Bounds on LiH₆⁷⁺ (centred octahedron, R = 3 bohr) carried over from other molecules

Two electrons move in the continuum around fixed nuclei: Li and H(2) are the poles of a regular octahedron and H(3), H(4), H(5) and H(6) go round its equator, all at a distance R from H(1) at its centre, where R = 3. In atomic units Ĥ = h₁ + h₂ + 1/r₁₂, with h = −∇²/2 − 1/r_H(1) − 3/r_Li − 1/r_H(2) − 1/r_H(3) − 1/r_H(4) − 1/r_H(5) − 1/r_H(6). Energies omit the nuclear repulsion, 5·1/3 + 3/3 + 8·1/4.243 + 4·3/4.243 + 2·1/6 + 3/6 ≈ 8.214. The point group is C4v, with H(1) at (0, 0, −0.67), Li at (0, 0, 2.33), H(2) at (0, 0, −3.67) and H(3) at (3.00, 0, −0.67) and the others placed by symmetry. How well do certified results for other charges and sizes bound the energy E of its lowest singlet and triplet, with no new integral?

Bounds are rounded outwards (lower ones down, upper ones up), with L/κ and its weighted sum rounded down and the cost of missing charge up. Percentages come from the printed numbers.

Let another molecule have the certified lower bound L, and fit on some of these centres when enlarged κ times. Scaling gives κT − ΣZ/r + 1/r₁₂ ≥ L/κ with its charges Z, where T is the kinetic energy. Averaging over equivalent placings shares those charges out. From a library of solved molecules of comparable charge and size, a linear program picks some, with weights w that use no more repulsion than Ĥ has (Σw ≤ 1), and leave a share t = 1 − Σwκ ≥ 0 of T. If charges totalling z are missing once w is rounded down, they and tT are bounded like a hydrogenic atom, which costs z²/t for singlets and 5z²/(8t) for triplets. Then E is at least Σ wL/κ less that cost. Each row names a molecule, its charges and the centres that it is put on, and κ is the first two centres' distance here over that in the molecule (rounded up if irrational). The linear program is run with molecules of up to two, six and then seven centres, and a run is left out if it closes under a tenth of the remaining gap to the direct upper bound below.

singlets of diatomics | L | κ | Z at H(1) | Z at Li | Z at H(2) | Z at H(3) | L/κ | w
N₂¹²⁺ (7, 7) on H(1), Li | −57.682 | 3/1.5 = 2 | 7 | 7 | 0 | 0 | −28.841 | 1/7
weighted sum |  | 2/7 | 1 | 1 | 0 | 0 | −4.1202 | 1/7

With z = 2 + 1 + 4·1 and t = 5/7, E ≥ −4.1202 − 68.6000 = −72.7202.

singlets of up to five centres | L | κ | Z at H(1) | Z at Li | Z at H(2) | Z at H(3) | L/κ | w
He₄H⁷⁺ (1, 2, 2, 2, 2) on H(1), Li, H(3), H(2), H(5) | −7.796 | 3/2.5 = 1.2 | 1 | 2 | 2 | 1 | −6.497 | 0.5
He₄H⁷⁺ (1, 2, 2, 2, 2) on H(1), H(3), H(4), H(5), H(6) | −7.796 | 3/2.5 = 1.2 | 1 | 0 | 0 | 2 | −6.497 | 0.146
weighted sum |  | 0.7752 | 0.646 | 1 | 1 | 0.792 | −4.1971 | 0.646

With z = 0.354 + 2 + 4·0.208 and t = 0.2248, E ≥ −4.1971 − 45.1539 = −49.3510.

singlets of up to seven centres | L | κ | Z at H(1) | Z at Li | Z at H(2) | Z at H(3) | L/κ | w
BeH₆⁸⁺ (1, 4, 1, 1, 1, 1, 1) on H(1), Li, H(2), H(3), H(4), H(5), H(6) | −17.124 | 3/2.5 = 1.2 | 1 | 4 | 1 | 1 | −14.270 | 0.746
BeH₆⁸⁺ (1, 4, 1, 1, 1, 1, 1) on H(1), H(3), H(5), Li, H(4), H(2), H(6) | −17.124 | 3/2.5 = 1.2 | 1 | 1 | 1 | 1.75 | −14.270 | 0.015
weighted sum |  | 0.9132 | 0.761 | 2.999 | 0.761 | 0.77225 | −10.8595 | 0.761

With z = 0.239 + 0.001 + 0.239 + 4·0.22775 and t = 0.0868, E ≥ −10.8595 − 22.2593 = −33.1188. From above, the library's best singlet trial function for this shape, that of BeH₆⁸⁺ (1, 4, 1, 1, 1, 1, 1) on H(1), Li, H(2), H(3), H(4), H(5), H(6), with κ = 1.2, has T ≤ 13.641, 1/r₁₂ ≤ 2.189 and Σ1/r ≥ 0.803 at H(1), 7.369 at Li, 0.400 at H(2) and 0.566 at H(3)/H(4)/H(5)/H(6), so E ≤ 13.641/1.2² + (2.189 − 0.803 − 3·7.369 − 0.400 − 4·0.566)/1.2 ≤ −10.014.

triplets of up to five centres | L | κ | Z at H(1) | Z at Li | Z at H(2) | Z at H(3) | L/κ | w
He₄H⁷⁺ (1, 2, 2, 2, 2) on H(1), Li, H(3), H(2), H(5) | −7.764 | 3/2.5 = 1.2 | 1 | 2 | 2 | 1 | −6.470 | 0.5
He₄H⁷⁺ (1, 2, 2, 2, 2) on H(1), H(3), H(4), H(5), H(6) | −7.764 | 3/2.5 = 1.2 | 1 | 0 | 0 | 2 | −6.470 | 0.14
weighted sum |  | 0.768 | 0.64 | 1 | 1 | 0.78 | −4.1408 | 0.64

With z = 0.36 + 2 + 4·0.22 and t = 0.232, E ≥ −4.1408 − 28.2802 = −32.4210.

triplets of up to seven centres | L | κ | Z at H(1) | Z at Li | Z at H(2) | Z at H(3) | L/κ | w
BeH₆⁸⁺ (1, 4, 1, 1, 1, 1, 1) on H(1), Li, H(2), H(3), H(4), H(5), H(6) | −13.459 | 3/2.5 = 1.2 | 1 | 4 | 1 | 1 | −11.216 | 0.443
BeH₆⁸⁺ (1, 4, 1, 1, 1, 1, 1) on H(1), H(3), H(5), Li, H(4), H(2), H(6) | −13.459 | 3/2.5 = 1.2 | 1 | 1 | 1 | 1.75 | −11.216 | 0.317
weighted sum |  | 0.912 | 0.76 | 2.089 | 0.76 | 0.99775 | −8.5242 | 0.76

With z = 0.24 + 0.911 + 0.24 + 4·0.00225 and t = 0.088, E ≥ −8.5242 − 13.9205 = −22.4447. From above, the library's best triplet trial function for this shape, that of BeH₆⁸⁺ (1, 4, 1, 1, 1, 1, 1) on H(1), Li, H(2), H(3), H(4), H(5), H(6), with κ = 1.2, has T ≤ 8.814, 1/r₁₂ ≤ 0.493 and Σ1/r ≥ 1.449 at H(1), 4.518 at Li, 0.539 at H(2) and 0.675 at H(3)/H(4)/H(5)/H(6), so E ≤ 8.814/1.2² + (0.493 − 1.449 − 3·4.518 − 0.539 − 4·0.675)/1.2 ≤ −8.670.

Solving this system directly shows the losses. In brackets is each bound's distance from the direct upper bound, relative to the ionization energy (the ion's ground energy, from a separate trial function, less this level's upper bound: −5.945 + 10.174 = 4.229 for ¹A₁, −5.945 + 8.771 = 2.826 for ³A₁):

spin | direct enclosure | direct, without electron repulsion | carried lower bounds | carried upper bound
singlet | [−10.174830, −10.174651] | −11.904 (41%) | −72.7202 (1479%), −49.3510 (926%), −33.1188 (543%) | −10.014 (3.8%)
triplet | [−8.772046, −8.771188] | −9.156 (14%) | −32.4210 (837%), −22.4447 (484%) | −8.670 (3.6%)